A particle in a floor plan of twelve rectangles

· · · A ·
· · B C D
E F G H ·
I J · K L

The columns are 2, 2, 1, 3 and 3 wide, and the rows, from the top, 2, 2, 2 and 1 high. Bound the lowest eigenvalue λ of the continuum −∇² in the lettered region, with ψ = 0 on its walls. Is the five-point finite-difference eigenvalue a bound here?

Bounds are rounded outwards (lower ones down, upper ones up). Gaps and percentages come from the printed bounds.

Enlarging the region lowers λ, so the enclosing 11×7 box gives λ ≥ π²(1/121 + 1/49) ≥ 0.2829. Rounding it into a disc of the same area 46 also lowers it (Faber–Krahn), so λ ≥ 2.4048²π/46 ≥ 0.3949. Along a wall-to-wall chord of length ℓ, the kinetic energy is at least π²/ℓ² per unit probability. Summed over the axis-parallel chords through a point, 1/ℓ² is 1/64 + 1/49 = 113/3136 in H; 1/49 + 1/49 = 2/49 in C; 1/49 + 1/36 = 85/1764 in K; 1/64 + 1/16 = 5/64 in G; 1/49 + 1/16 = 65/784 in B; 1/64 + 1/9 = 73/576 in E and F; and no less in A, D, I, J and L. So λ ≥ 113π²/3136 ≥ 0.3556.

The inscribed 4×4 rectangle BCGH gives λ ≤ π²/8 ≤ 1.234. A better trial state mixes the normalized ground states of four rectangles, each extended by zero: u₁ on BCGH (4×4, level 1.234), u₂ on ACHK (3×7, level 1.299), u₃ on EFGH (8×2, level 2.622) and u₄ on BCD (7×2, level 2.669). Where they overlap, (∫uᵢuⱼ, ∫∇uᵢ·∇uⱼ) is (0.774, 0.634) for u₁u₂; (0.360, 0.278) for u₁u₃; (0.418, 0.343) for u₁u₄; (0.218, 0.0779) for u₂u₃; (0.468, 0.189) for u₂u₄. These are rounded to the safe side, and ψ = 5u₁ + 5u₂ + u₃ + u₄ has ∫ψ² ≥ 105.34 and ∫|∇ψ|² ≤ 109.195, so λ ≤ 1.037.

Hersch's method gives each shared edge its own number p, and adds p∫ψ² over that edge to the energy on one side and −p∫ψ² on the other, which changes nothing in total. Each rectangle then separates into intervals with these Robin coefficients at their ends (∞ at walls), and λ is at least the lowest rectangle's level. The table gives each interval's two coefficients and its ground state, with rounded constants and coordinates measured within the rectangle, and adds up the exact levels, each rounded down.

rectangle | x ends: ground state | y ends: ground state | level ≥
A | (∞, ∞): sin(πx/3) | (−0.7, ∞): sinh(0.570(2−y)) | 1.096 − 0.326 = 0.770
B | (∞, −0.8): sin(0.759x) | (−0.4, ∞): sin(0.380(2−y)) | 0.576 + 0.144 = 0.720
C | (0.8, 1.3): sin(0.660(3−x) + 0.47) | (0.1, 0.7): cos(0.545y − 0.18) | 0.436 + 0.297 = 0.733
D | (−1.3, ∞): sinh(1.30(3−x)) | (∞, ∞): sin(πy/2) | −1.688 + 2.467 = 0.779
E | (∞, −0.5): x | (0.2, ∞): sin(0.895(2−y)) | 0.801
F | (0.5, −0.8): cosh(0.815x + 0.71) | (1.2, ∞): sin(1.18(2−y)) | −0.664 + 1.396 = 0.732
G | (0.8, −0.5): sinh(0.302x + 0.40) | (∞, 0.4): sin(0.979y) | −0.091 + 0.959 = 0.868
H | (0.5, ∞): sin(0.725(3−x)) | (1, −0.1): sin(0.462y + 0.43) | 0.525 + 0.213 = 0.738
I | (∞, −1.1): sinh(1.07x) | (∞, −0.2): sin(1.43y) | −1.145 + 2.050 = 0.905
J | (1.1, ∞): sin(1.16(2−x)) | (∞, −1.2): sinh(0.790y) | 1.354 − 0.625 = 0.729
K | (∞, 3): sin(0.945x) | (∞, −1): y | 0.893
L | (−3, ∞): sinh(3.00(3−x)) | (∞, ∞): sin(πy) | −9.000 + 9.869 = 0.869

Hence λ ≥ 0.720, set by B. Subdividing tightens this. Each row below uses the optimal p on its grid for the lower bound, and Rayleigh–Ritz with piecewise biquadratic functions for the upper one. Graded parts grow as 1:3:5:… from both ends.

parts per side | numbers p | functions | lower | upper | gap/upper | time
1 | 13 | 27 | 0.750 | 0.861 | 13% | 8 ms
2 equal | 74 | 149 | 0.778 | 0.847 | 8.1% | 20 ms
4 equal | 340 | 681 | 0.805 | 0.839 | 4.1% | 50 ms
8 equal | 1448 | 2897 | 0.820 | 0.837 | 2.0% | 0.2 s
8 graded | 1448 | 2897 | 0.8275 | 0.8347 | 0.86% | 0.2 s
16 graded | 5968 | 11937 | 0.8322 | 0.8344 | 0.26% | 0.8 s

The certificate's 0.720 closes 74% of the gap between Faber–Krahn's 0.3949 and the upper bound 0.8344.

On a box, the five-point Laplacian always underestimates λ. On this region it gives, in floating point:

spacing | inner points | eigenvalue | verdict
1/2 | 141 | 0.8627 | too high
1/3 | 349 | 0.8525 | too high
1/4 | 649 | 0.8473 | too high
1/6 | 1525 | 0.8422 | too high
1/8 | 2769 | 0.8398 | too high
1/12 | 6361 | 0.8376 | too high
1/16 | 11425 | 0.8366 | too high

So it is not a lower bound here.